Ground-state bootstrap of three planar rotors with ferromagnetic coupling

The angles φⱼ have period 2π, and nⱼ = −i ∂/∂φⱼ has no cut-off. H = n₁² + n₂² + n₃² + V, with
  V = −cos 2φ₁ − 0.5 cos(φ₁ − φ₃) − cos 2φ₂ − 0.5 cos(φ₂ − φ₃) − cos 2φ₃.
Bound the ground energy E₀ on both sides.

Bounds are rounded outwards (lower ones down, upper ones up). Gaps and growth factors come from the printed numbers.

The ground state is invariant under (φ₁, φ₂, φ₃) → (−φ₁, −φ₂, −φ₃), (φ₁, φ₂, φ₃) → (φ₁ + π, φ₂ + π, φ₃ + π) and (φ₁, φ₂) → (φ₂, φ₁). For an angle θ, write i[H, θ] = 2κm with [θ, m] = i, and V′ = i[m, V]. The stationarity of m sin tθ is the recursion 2κt⟨m cos tθ m⟩ = ⟨V′ sin tθ⟩ − ½κt³⟨cos tθ⟩. For instance, at t = 1:
  θ = 2φ₁: κ = 4, m = 0.5n₁, V′ = sin 2φ₁ + 0.25 sin(φ₁ − φ₃)
    ⟨m cos θ m⟩ = (4 − 16⟨cos 2φ₁⟩ + ⟨cos(φ₁ + φ₃)⟩ − 4⟨cos 4φ₁⟩ − ⟨cos(3φ₁ − φ₃)⟩)/64
  θ = φ₁ − φ₃: κ = 2, m = 0.5n₁ − 0.5n₃, V′ = sin 2φ₁ + 0.5 sin(φ₁ − φ₃) + 0.25 sin(φ₂ − φ₃) − sin 2φ₃
    ⟨m cos θ m⟩ = (2 + 8⟨cos(φ₁ + φ₃)⟩ − 8⟨cos(φ₁ − φ₃)⟩ + ⟨cos(φ₁ − φ₂)⟩ − 4⟨cos(3φ₁ − φ₃)⟩ − 2⟨cos(2φ₁ − 2φ₃)⟩ − ⟨cos(φ₁ + φ₂ − 2φ₃)⟩ − 4⟨cos(φ₁ − 3φ₃)⟩)/32
  θ = 2φ₃: κ = 4, m = 0.5n₃, V′ = −0.25 sin(φ₁ − φ₃) − 0.25 sin(φ₂ − φ₃) + sin 2φ₃
    ⟨m cos θ m⟩ = (4 + ⟨cos(φ₁ + φ₃)⟩ + ⟨cos(φ₂ + φ₃)⟩ − 16⟨cos 2φ₃⟩ − ⟨cos(φ₁ − 3φ₃)⟩ − ⟨cos(φ₂ − 3φ₃)⟩ − 4⟨cos 4φ₃⟩)/64

For a real periodic F, H is the local energy ε = (H exp F)/exp F plus a positive form in the operators ∂ⱼ − ∂ⱼF. Take
  F = 0.21 cos 2φ₁ + 0.11 cos(φ₁ − φ₃) + 0.21 cos 2φ₂ + 0.11 cos(φ₂ − φ₃) + 0.22 cos 2φ₃
  ∂₁F = −0.42 sin 2φ₁ − 0.11 sin(φ₁ − φ₃)
  ∂₂F = −0.42 sin 2φ₂ − 0.11 sin(φ₂ − φ₃)
  ∂₃F = 0.11 sin(φ₁ − φ₃) + 0.11 sin(φ₂ − φ₃) − 0.44 sin 2φ₃
  ε = −0.2974 − 0.16 cos 2φ₁ − 0.0946 cos(φ₁ + φ₃) − 0.28 cos(φ₁ − φ₃) − 0.0121 cos(φ₁ − φ₂) − 0.16 cos 2φ₂ − 0.0946 cos(φ₂ + φ₃) − 0.28 cos(φ₂ − φ₃) − 0.12 cos 2φ₃ + 0.0882 cos 4φ₁ + 0.0462 cos(3φ₁ − φ₃) + 0.0121 cos(2φ₁ − 2φ₃) + 0.0121 cos(φ₁ + φ₂ − 2φ₃) + 0.0484 cos(φ₁ − 3φ₃) + 0.0882 cos 4φ₂ + 0.0462 cos(3φ₂ − φ₃) + 0.0121 cos(2φ₂ − 2φ₃) + 0.0484 cos(φ₂ − 3φ₃) + 0.0968 cos 4φ₃
A sum of squares proves ε ≥ −1.25, so E₀ ≥ −1.25.

At level L, an operator O combines products of up to L of V's exponentials, and of up to L − 1 with one nⱼ. Every state has ⟨O†O⟩ ≥ 0, and the ground state is stationary and has ⟨O†[H, O]⟩ ≥ 0 too. The least and greatest ⟨H⟩ that they allow bound E₀, by exactly checked semidefinite duals. The gap is from the lower bound to the best trial energy, relative to the energy gained from V, −E₀ ≈ 0.546.

L | operators | lower, from ⟨O†O⟩ alone | lower | upper | gap | seconds
1 | 14 | −1.043 | −0.805 | none | 0.47 | 0.1
2 | 86 | −0.575 | −0.5528 | 1.657 | 0.012 | 5

Trial states give E₀ ≤ −0.428 (a product state) and E₀ ≤ −0.5462 (all |nⱼ| ≤ 9). With constraints left out at level 2:

restriction | lower | distance from the best trial energy grows by
only multiples of one term's angle | −0.607 | ×9.2
⟨O†[H, O]⟩ ≥ 0 only at level 1, stationarity kept | −0.568 | ×3.3
no product of two exponentials | −0.625 | ×12
no new operator uses φ₁ − φ₃ or φ₂ − φ₃ | −0.641 | ×14
no new operator uses 2φ₃ | −0.586 | ×6.0

The constraints bound other means too. The last two columns are uncertified.

mean of | certified at level 2, with ⟨H⟩ ≤ the trial energy | an optimum of ⟨O†O⟩ ≥ 0 at level 1 | product state
cos(φ₁ − φ₃) | [0.32, 0.44] | 0.44 | 0.33
cos 2φ₁ | [0.254, 0.303] | 0.43 | 0.29
cos 2φ₃ | [0.267, 0.338] | 0.45 | 0.33
n₁² | [0.176, 0.251] | 0.22 | 0.24
n₁n₂ | [−0.010, 0.007] | 0 within 10⁻⁴ | 0 within 10⁻⁴
n₃² | [0.21, 0.33] | 0.26 | 0.33